Entropy of a three-state model with anisotropic exclusions on the square lattice

Each site of the infinite square lattice is in one of the states a, b, c. Neighbours along x may not form the pairs bc or cc, and neighbours along y may not form the pairs aa or cc, in either order. All allowed configurations have weight 1. Bound κ = lim Z^(1/N), where Z sums these weights on a rectangle of N sites with free boundaries. The entropy per site is ln κ.

Bounds are rounded outwards (lower ones down, upper ones up), and the gaps between them come from the printed numbers.

Let λₙ and μₙ be the growth factors of Z per row on an open strip and on a cylinder, with rows of n sites along x. Building Z column by column instead uses a matrix S that is symmetric, because the weights are mirror symmetric. Rayleigh's principle for S, with half of a strip as trial vector, gives κ^(n−m) ≥ λₙ/λₘ for odd m < n, and tr Sⁿ gives κⁿ ≤ μₙ for even n (Calkin–Wilf).

Each growth factor is the top eigenvalue of a transfer matrix T. Rows equivalent under spatial symmetry form one class, as do those joined by a slash, which continue alike. Entry (i, j) sums the weights of all rows of class j that can follow one of class i. Rows that are forbidden, or that nothing can follow, are left out.

Strip of 1, on a, b, c: T = [0 1 1; 1 1 1; 1 1 0] has the characteristic factor x² − 2x − 1, so λ₁ = 1 + √2 ≈ 2.4142.
Strip of 2, on aa, ab/ac, bb: T = [0 0 1; 0 2 1; 1 4 1] has the characteristic factor x³ − 3x² − 3x + 2, so λ₂ ≈ 3.6691. Closing it changes nothing, so μ₂ = λ₂.
Strip of 3, on aaa, aab/aac, aba/aca, abb, bab/bac/cac, bbb: T = [0 0 0 0 0 1; 0 0 0 1 0 1; 0 0 0 0 4 1; 0 2 0 1 4 1; 0 0 2 2 0 1; 1 4 2 2 4 1] maps (9, 15, 27, 38, 29, 58) to (58, 96, 174, 242, 188, 373), so 242/38 ≤ λ₃ ≤ 188/29. Numerically, λ₃ ≈ 6.4301.
Cylinder of 3, on aaa, aab/aac, abb, bbb: T = [0 0 0 1; 0 0 1 1; 0 2 2 1; 1 6 3 1] has the characteristic factor x⁴ − 3x³ − 10x² + 4x + 2, so μ₃ ≈ 4.8681.
Strip of 4, on aaaa, aaab/aaac, aaba/aaca, aabb, abab/abac/acab/acac, abba, abbb, baab/baac/caac, babb/bbac, bbbb: T = [0 0 0 0 0 0 0 0 0 1; 0 0 0 0 0 0 1 0 0 1; 0 0 0 0 0 0 0 0 2 1; 0 0 0 1 0 0 1 0 2 1; 0 0 0 0 4 0 1 0 2 1; 0 0 0 0 0 0 0 4 4 1; 0 2 0 1 4 0 1 4 4 1; 0 0 0 0 0 1 2 0 0 1; 0 0 2 1 4 1 2 0 2 1; 1 4 4 2 8 1 2 4 4 1] maps (5, 8, 10, 15, 21, 20, 34, 13, 29, 54) to (54, 88, 112, 161, 230, 222, 371, 142, 319, 585), so 161/15 ≤ λ₄ ≤ 112/10. Numerically, λ₄ ≈ 10.937.
Cylinder of 4, on aaaa, aaab/aaac, aabb, abab/abac/acac, abbb, bbbb: T = [0 0 0 0 0 1; 0 0 0 0 1 1; 0 0 1 0 2 1; 0 0 0 4 2 1; 0 2 2 4 3 1; 1 8 4 8 4 1] maps (5, 8, 12, 19, 26, 46) to (46, 72, 110, 174, 240, 419), so 72/8 ≤ μ₄ ≤ 240/26. Numerically, μ₄ ≈ 9.1604.
Cylinder of 6, on aaaaaa, aaaaab/aaaaac, aaaabb, aaabab/aaabac/aaacac, aaabbb, aabaab/aabaac/aacaac, aababb/aabbac, aabbbb, ababab/ababac/abacac/acacac, ababbb/abbbac, abbabb, abbbbb, bbbbbb: T = [0 0 0 0 0 0 0 0 0 0 0 0 1; 0 0 0 0 0 0 0 0 0 0 0 1 1; 0 0 0 0 0 0 0 1 0 0 0 2 1; 0 0 0 0 0 0 0 0 0 2 0 2 1; 0 0 0 0 1 0 0 2 0 2 0 3 1; 0 0 0 0 0 0 0 0 0 0 1 2 1; 0 0 0 0 0 0 2 1 0 2 1 3 1; 0 0 1 0 2 0 4 3 0 4 1 4 1; 0 0 0 0 0 0 0 0 8 6 0 3 1; 0 0 0 4 1 0 4 2 8 6 1 4 1; 0 0 0 0 0 4 8 2 0 4 2 4 1; 0 2 2 8 3 4 12 4 8 8 2 5 1; 1 12 6 24 6 12 24 6 16 12 3 6 1] maps (7, 11, 17, 20, 29, 17, 30, 48, 50, 68, 53, 103, 180) to (180, 283, 434, 522, 750, 439, 786, 1256, 1297, 1778, 1374, 2668, 4680), so 434/17 ≤ μ₆ ≤ 786/30. Numerically, μ₆ ≈ 26.016.

Each eigenvalue lies between a Rayleigh quotient and the largest ratio (Tv)ᵢ/vᵢ of a positive vector (Collatz–Wielandt), and what follows uses those enclosures unrounded, or the exact values. The table takes the best m, and gives the least gap so far in ln κ over the entropy, Δ ≈ 0.541 per site.
n | m | κ ≥ | κ ≤ | gap/Δ | time
2 | 1 | 1.5197 | 1.9155 | 43% | <0.01 s
3 | 1 | 1.6320 | – | 30% | <0.01 s
4 | 3 | 1.7008 | 1.7398 | 4.2% | <0.01 s
5 | 3 | 1.7099 | – | 3.2% | <0.01 s
6 | 5 | 1.7156 | 1.7214 | 0.62% | 0.01 s
7 | 5 | 1.7163 | – | 0.55% | <0.01 s
8 | 7 | 1.7167 | 1.7181 | 0.15% | 0.07 s
9 | 7 | 1.7168 | – | 0.14% | 0.08 s
10 | 9 | 1.71688 | 1.71727 | 0.042% | 1 s
11 | 9 | 1.71689 | – | 0.041% | 0.9 s
12 | 11 | 1.71689 | 1.71703 | 0.015% | 10 s

Parity matters here: λ₃/λ₂ = 1.753 exceeds κ and μ₃^(1/3) = 1.695 is below κ. Strips and cylinders with rows along y give 1.7158 ≤ κ ≤ 1.7179 up to n = 8.

Altogether 0.540514 ≤ ln κ ≤ 0.540597. With activities exp(∓0.02) for state a, μ₁₂ gives κ ≤ 1.70638 and κ ≤ 1.72782. By convexity, with κ ≥ 1.71689, its share ρ of the sites obeys 0.307 ≤ ρ ≤ 0.318.